Bounds on LiHe₂H⁶⁺ (T shape, R = 1.25 bohr) carried over from other molecules

Two electrons move in the continuum around fixed nuclei: He(1), He(2) and H are each a distance R from Li, with He(1) and He(2) opposite and H at right angles to them, where R = 1.25. In atomic units Ĥ = h₁ + h₂ + 1/r₁₂, with h = −∇²/2 − 3/r_Li − 2/r_He(1) − 2/r_He(2) − 1/r_H. Energies omit the nuclear repulsion, 3/1.25 + 2·6/1.25 + 2·2/1.7678 + 4/2.5 ≈ 15.863. The point group is C2v, with Li at (0, 0, −0.16), He(1) at (0, 1.25, −0.16), He(2) at (0, −1.25, −0.16) and H at (0, 0, 1.09). How well do certified results for other charges and sizes bound the energy E of its lowest singlet and triplet, with no new integral?

Bounds are rounded outwards (lower ones down, upper ones up), with L/κ and its weighted sum rounded down and the cost of missing charge up. Percentages come from the printed numbers.

Let another molecule have the certified lower bound L, and fit on some of these centres when enlarged κ times. Scaling gives κT − ΣZ/r + 1/r₁₂ ≥ L/κ with its charges Z, where T is the kinetic energy. Averaging over equivalent placings shares those charges out. From a library of solved molecules of comparable charge and size, a linear program picks some, with weights w that use no more repulsion than Ĥ has (Σw ≤ 1), and leave a share t = 1 − Σwκ ≥ 0 of T. If charges totalling z are missing once w is rounded down, they and tT are bounded like a hydrogenic atom, which costs z²/t for singlets and 5z²/(8t) for triplets. Then E is at least Σ wL/κ less that cost. Each row names a molecule, its charges and the centres that it is put on, and κ is the first two centres' distance here over that in the molecule (rounded up if irrational).

singlets of diatomics | L | κ | Z at Li | Z at He(1) | Z at H | L/κ | w
Li₂⁴⁺ (3, 3) on Li, H | −11.539 | 1.25/2 = 0.625 | 3 | 0 | 3 | −18.463 | 0.193
Li₂⁴⁺ (3, 3) on He(1), He(2) | −10.670 | 2.5/3 = 5/6 | 0 | 3 | 0 | −12.804 | 0.29
Be₂⁶⁺ (4, 4) on He(1), He(2) | −18.805 | 2.5/2.5 = 1 | 0 | 4 | 0 | −18.805 | 0.032
B₂⁸⁺ (5, 5) on Li, He(1) | −34.558 | 1.25/1 = 1.25 | 5 | 2.5 | 0 | −27.647 | 0.4
B₂⁸⁺ (5, 5) on Li, H | −34.558 | 1.25/1 = 1.25 | 5 | 0 | 5 | −27.647 | 0.083
weighted sum |  | 23953/24000 | 2.994 | 1.998 | 0.994 | −21.2318 | 0.998

With z = 0.006 + 2·0.002 + 0.006 and t = 47/24000, E ≥ −21.2318 − 0.1308 = −21.3626.

singlets of up to three centres | L | κ | Z at Li | Z at He(1) | Z at H | L/κ | w
LiHeH⁴⁺ (2, 3, 1) on H, Li, He(1) | −12.325 | 1.25/1.25 = 1 | 3 | 0.5 | 2 | −12.325 | 0.333
Li₃⁷⁺ (3, 3, 3) on He(1), Li, H | −16.408 | 1.25/1.5 = 5/6 | 3 | 1.5 | 3 | −19.690 | 0.111
He₃⁴⁺ (2, 2, 2) on He(1), Li, He(2) | −7.305 | 1.25/2 = 0.625 | 2 | 2 | 0 | −11.688 | 0.213
Li₃⁷⁺ (3, 3, 3) on He(1), Li, He(2) | −15.872 | 1.25/1.5 = 5/6 | 3 | 3 | 0 | −19.047 | 0.128
Be₃¹⁰⁺ (4, 4, 4) on He(1), Li, He(2) | −34.876 | 1.25/0.8 = 1.5625 | 4 | 4 | 0 | −22.321 | 0.213
weighted sum |  | 47909/48000 | 2.994 | 1.995 | 0.999 | −15.9718 | 0.998

With z = 0.006 + 2·0.005 + 0.001 and t = 91/48000, E ≥ −15.9718 − 0.1525 = −16.1243.

singlets of up to four centres | L | κ | Z at Li | Z at He(1) | Z at H | L/κ | w
He₃⁴⁺ (2, 2, 2) on He(1), Li, He(2) | −7.305 | 1.25/2 = 0.625 | 2 | 2 | 0 | −11.688 | 0.16
Li₃⁷⁺ (3, 3, 3) on He(1), Li, He(2) | −15.872 | 1.25/1.5 = 5/6 | 3 | 3 | 0 | −19.047 | 0.18
Be₃¹⁰⁺ (4, 4, 4) on He(1), Li, He(2) | −34.876 | 1.25/0.8 = 1.5625 | 4 | 4 | 0 | −22.321 | 0.16
LiHeH₂⁵⁺ (3, 1, 1, 2) on Li, He(1), He(2), H | −13.866 | 1.25/1.25 = 1 | 3 | 1 | 2 | −13.866 | 0.5
weighted sum |  | 1 | 3 | 2 | 1 | −15.8029 | 1

No charge is missing, so E ≥ −15.8029. From above, the library's best singlet trial function for this shape, that of LiHeH₂⁵⁺ (3, 1, 1, 2) on Li, He(1), He(2), H, with κ = 1, has T ≤ 7.115, 1/r₁₂ ≤ 1.495 and Σ1/r ≥ 5.159 at Li, 1.580 at He(1)/He(2) and 1.917 at H, so E ≤ 7.115 + (1.495 − 3·5.159 − 4·1.580 − 1.917) ≤ −15.104.

triplets of diatomics | L | κ | Z at Li | Z at He(1) | Z at H | L/κ | w
Li₂⁴⁺ (3, 3) on Li, H | −11.508 | 1.25/2 = 0.625 | 3 | 0 | 3 | −18.413 | 0.206
BeLi⁵⁺ (4, 3) on Li, He(1) | −17.246 | 1.25/1.25 = 1 | 4 | 1.5 | 0 | −17.246 | 0.206
Be₂⁶⁺ (4, 4) on He(1), He(2) | −18.805 | 2.5/2.5 = 1 | 0 | 4 | 0 | −18.805 | 0.275
B₂⁸⁺ (5, 5) on Li, He(1) | −34.001 | 1.25/1 = 1.25 | 5 | 2.5 | 0 | −27.201 | 0.234
B₂⁸⁺ (5, 5) on Li, H | −34.001 | 1.25/1 = 1.25 | 5 | 0 | 5 | −27.201 | 0.075
weighted sum |  | 0.996 | 2.987 | 1.994 | 0.993 | −20.9223 | 0.996

With z = 0.013 + 2·0.006 + 0.007 and t = 0.004, E ≥ −20.9223 − 0.1600 = −21.0823.

triplets of up to three centres | L | κ | Z at Li | Z at He(1) | Z at H | L/κ | w
BeHe₂⁶⁺ (2, 4, 2) on He(1), Li, H | −18.096 | 1.25/1 = 1.25 | 4 | 1 | 2 | −14.477 | 0.25
Be₃¹⁰⁺ (4, 4, 4) on He(1), Li, H | −34.012 | 1.25/0.8 = 1.5625 | 4 | 2 | 4 | −21.768 | 0.125
He₃⁴⁺ (2, 2, 2) on He(1), Li, He(2) | −7.153 | 1.25/2 = 0.625 | 2 | 2 | 0 | −11.445 | 0.47
Li₃⁷⁺ (3, 3, 3) on He(1), Li, He(2) | −15.531 | 1.25/1.5 = 5/6 | 3 | 3 | 0 | −18.638 | 0.06
Be₃¹⁰⁺ (4, 4, 4) on He(1), Li, He(2) | −32.951 | 1.25/0.8 = 1.5625 | 4 | 4 | 0 | −21.089 | 0.095
weighted sum |  | 1 | 3 | 2 | 1 | −14.8412 | 1

No charge is missing, so E ≥ −14.8412.

triplets of up to four centres | L | κ | Z at Li | Z at He(1) | Z at H | L/κ | w
Be₃¹⁰⁺ (4, 4, 4) on He(1), Li, He(2) | −32.951 | 1.25/0.8 = 1.5625 | 4 | 4 | 0 | −21.089 | 0.148
Be₃¹⁰⁺ (4, 4, 4) on He(1), Li, He(2) | −26.610 | 1.25/1.25 = 1 | 4 | 4 | 0 | −26.610 | 0.101
He₄⁶⁺ (2, 2, 2, 2) on Li, He(1), He(2), H | −11.869 | 1.25/1.25 = 1 | 2 | 2 | 2 | −11.869 | 0.25
LiH₃⁴⁺ (3, 1, 1, 1) on Li, He(1), He(2), H | −9.046 | 1.25/1.5 = 5/6 | 3 | 1 | 1 | −10.856 | 0.5
weighted sum |  | 11987/12000 | 2.996 | 1.996 | 1 | −14.2041 | 0.999

With z = 0.004 + 2·0.004 and t = 13/12000, E ≥ −14.2041 − 0.0831 = −14.2872. From above, the library's best triplet trial function for this shape, that of HeH₃³⁺ (2, 1, 1, 1) on Li, He(1), He(2), H, with κ = 5/6, has T ≤ 3.020, 1/r₁₂ ≤ 0.568 and Σ1/r ≥ 2.587 at Li, 1.532 at He(1)/He(2) and 1.226 at H, so E ≤ 3.020/(5/6)² + (0.568 − 3·2.587 − 4·1.532 − 1.226)/(5/6) ≤ −13.107.

Solving this system directly shows the losses. In brackets is each bound's distance from the direct upper bound, relative to the ionization energy (the ion's ground energy, from a separate trial function, less this level's upper bound: −8.537 + 15.394 = 6.857 for ¹A₁, −8.537 + 13.562 = 5.025 for ³B₂):

spin | direct enclosure | direct, without electron repulsion | carried lower bounds | carried upper bound
singlet | [−15.3941693, −15.3941407] | −17.092 (25%) | −21.3626 (87%), −16.1243 (11%), −15.8029 (6.0%) | −15.104 (4.2%)
triplet | [−13.5624254, −13.5623740] | −14.373 (16%) | −21.0823 (150%), −14.8412 (25%), −14.2872 (14%) | −13.107 (9.1%)

The carried bounds alone put the triplet at least 0.8168 above the singlet.